Sobolev-type inequalities for a quadratic-plus-quartic potential in four dimensions

(a) A particle in four dimensions has H = −∇² + V with V = 2r⁴ + r²/4 (ħ²/2m = 1). E₀ is its lowest energy with angular momentum ℓ = 3. Bound E₀ from below by integrals over the classically allowed region.
(b) As in (a), with V = 2r⁴ + r².
(c) As in (a), with V = 2r⁴ + 2r².

Bounds are rounded outwards (lower ones down, upper ones up), and integrals are rounded up. Gaps and percentages come from the rounded numbers as printed.

(a) Writing ψ = r³Yf(r), with Y a spherical harmonic, makes f a radial function in 10 dimensions, with ∇²f = f″ + 9f′/r and weight r⁹.

On the line, a well −v binds with energy at most κ², where κ^(2p − 1) = Cₚ∫vᵖ, C₁ = 1/2, C₂ = 3/16 and C₃ = 5/36 (Keller's sharp form of Sobolev's inequality). In the variable ln r, H ≥ μ says that the well r²(μ − V) binds with κ ≤ 4. V increases, so for μ = V(R) it is enough that Cₚ∫r^(2p − 1)(μ − V)ᵖ dr over (0, R) is at most 4^(2p − 1).

With r = Rs, μ − V = a(1 − s⁴) + b(1 − s²), where a = 2R⁴ and b = R²/4. Let Iₚ = ∫r^(2p − 1)(μ − V)ᵖ over (0, R).

I₁ = R²(a/3 + b/4) = 2R⁶/3 + R⁴/16. At R = 1.5, with each term rounded up, that is at most 7.594 + 0.317 = 7.911, within the allowed 8, so E₀ ≥ 2·1.5⁴ + (1/4)·1.5² = 171/16 > 10.687.

I₂ = R⁴(a²/12 + 7ab/60 + b²/24) = R¹²/3 + 7R¹⁰/120 + R⁸/384. At R = 1.77, with each term rounded up, that is at most 315.2 + 17.7 + 0.3 = 333.2, within the allowed 1024/3, so E₀ ≥ 2·1.77⁴ + (1/4)·1.77² > 20.413.

I₃ = R⁶(8a³/315 + 29a²b/560 + ab²/28 + b³/120) = 64R¹⁸/315 + 29R¹⁶/560 + R¹⁴/224 + R¹²/7680. At R = 1.78, with each term rounded up, that is at most 6538 + 526 + 15 + 1 = 7080, within the allowed 36864/5, so E₀ ≥ 2·1.78⁴ + (1/4)·1.78² > 20.869.

Upper bound. The mean energy of any trial state is at least E₀. Take f = φ = r e^(−7r²/4), so that f′/φ = 1/r − 7r/2. Averaging over the normalized φ², ⟨rⁿ⁺²⟩/⟨rⁿ⟩ = (n + 12)/7, so ⟨1/r²⟩ = 7/10, ⟨r²⟩ = 12/7 and ⟨r⁴⟩ = 24/7. Then
  kinetic = ⟨49r²/4 − 7 + 1/r²⟩ = 21 − 7 + 7/10 = 147/10
  potential = ⟨2r⁴ + r²/4⟩ = 48/7 + 3/7 = 51/7
and E₀ ≤ 147/10 + 51/7 = 1539/70 < 21.986.

So 20.869 ≤ E₀ ≤ 21.986, a gap of 5.1% of the height above the bottom of the well. Numerically (uncertified) E₀ ≈ 21.9528. On the same scale the lower bounds 10.687, 20.413 and 20.869 miss it by 51%, 7.0% and 4.9%, and the upper by 0.15%.

(b) With r = Rs, μ − V = a(1 − s⁴) + b(1 − s²), where a = 2R⁴ and b = R².

I₁ = R²(a/3 + b/4) = 2R⁶/3 + R⁴/4. At R = 1.45, with each term rounded up, that is at most 6.197 + 1.106 = 7.303, within the allowed 8, so E₀ ≥ 2·1.45⁴ + 1.45² > 10.943.

I₂ = R⁴(a²/12 + 7ab/60 + b²/24) = R¹²/3 + 7R¹⁰/30 + R⁸/24. At R = 1.745, with each term rounded up, that is at most 265.8 + 61.1 + 3.6 = 330.5, within the allowed 1024/3, so E₀ ≥ 2·1.745⁴ + 1.745² > 21.589.

I₃ = R⁶(8a³/315 + 29a²b/560 + ab²/28 + b³/120) = 64R¹⁸/315 + 29R¹⁶/140 + R¹⁴/14 + R¹²/120. At R = 1.76, with each term rounded up, that is at most 5335 + 1756 + 196 + 8 = 7295, within the allowed 36864/5, so E₀ ≥ 2·1.76⁴ + 1.76² > 22.287.

Upper bound. Take f = φ = r^(2/3) e^(−5r²/3), so that f′/φ = 2/(3r) − 10r/3. Averaging over the normalized φ², ⟨rⁿ⁺²⟩/⟨rⁿ⟩ = (3n + 34)/20, so ⟨1/r²⟩ = 5/7, ⟨r²⟩ = 17/10 and ⟨r⁴⟩ = 17/5. Then
  kinetic = ⟨100r²/9 − 40/9 + 4/(9r²)⟩ = 170/9 − 40/9 + 20/63 = 310/21
  potential = ⟨2r⁴ + r²⟩ = 34/5 + 17/10 = 17/2
and E₀ ≤ 310/21 + 17/2 = 977/42 < 23.262.

So 22.287 ≤ E₀ ≤ 23.262, a gap of 4.2% of the height above the bottom of the well. Numerically (uncertified) E₀ ≈ 23.2350. On the same scale the lower bounds 10.943, 21.589 and 22.287 miss it by 53%, 7.1% and 4.1%, and the upper by 0.12%.

(c) With r = Rs, μ − V = a(1 − s⁴) + b(1 − s²), where a = 2R⁴ and b = 2R².

I₁ = R²(a/3 + b/4) = 2R⁶/3 + R⁴/2. At R = 1.4, with each term rounded up, that is at most 5.02 + 1.921 = 6.941, within the allowed 8, so E₀ ≥ 2·1.4⁴ + 2·1.4² = 7252/625 > 11.603.

I₂ = R⁴(a²/12 + 7ab/60 + b²/24) = R¹²/3 + 7R¹⁰/15 + R⁸/6. At R = 1.715, with each term rounded up, that is at most 215.8 + 102.8 + 12.5 = 331.1, within the allowed 1024/3, so E₀ ≥ 2·1.715⁴ + 2·1.715² > 23.184.

I₃ = R⁶(8a³/315 + 29a²b/560 + ab²/28 + b³/120) = 64R¹⁸/315 + 29R¹⁶/70 + 2R¹⁴/7 + R¹²/15. At R = 1.73, with each term rounded up, that is at most 3915 + 2668 + 615 + 48 = 7246, within the allowed 36864/5, so E₀ ≥ 2·1.73⁴ + 2·1.73² > 23.900.

Upper bound. Take f = φ = r^(3/4) e^(−7r²/4), so that f′/φ = 3/(4r) − 7r/2. Averaging over the normalized φ², ⟨rⁿ⁺²⟩/⟨rⁿ⟩ = (2n + 23)/14, so ⟨1/r²⟩ = 14/19, ⟨r²⟩ = 23/14 and ⟨r⁴⟩ = 621/196. Then
  kinetic = ⟨49r²/4 − 21/4 + 9/(16r²)⟩ = 161/8 − 21/4 + 63/152 = 581/38
  potential = ⟨2r⁴ + 2r²⟩ = 621/98 + 23/7 = 943/98
and E₀ ≤ 581/38 + 943/98 = 23193/931 < 24.912.

So 23.900 ≤ E₀ ≤ 24.912, a gap of 4.1% of the height above the bottom of the well. Numerically (uncertified) E₀ ≈ 24.8859. On the same scale the lower bounds 11.603, 23.184 and 23.900 miss it by 53%, 6.8% and 4.0%, and the upper by 0.10%.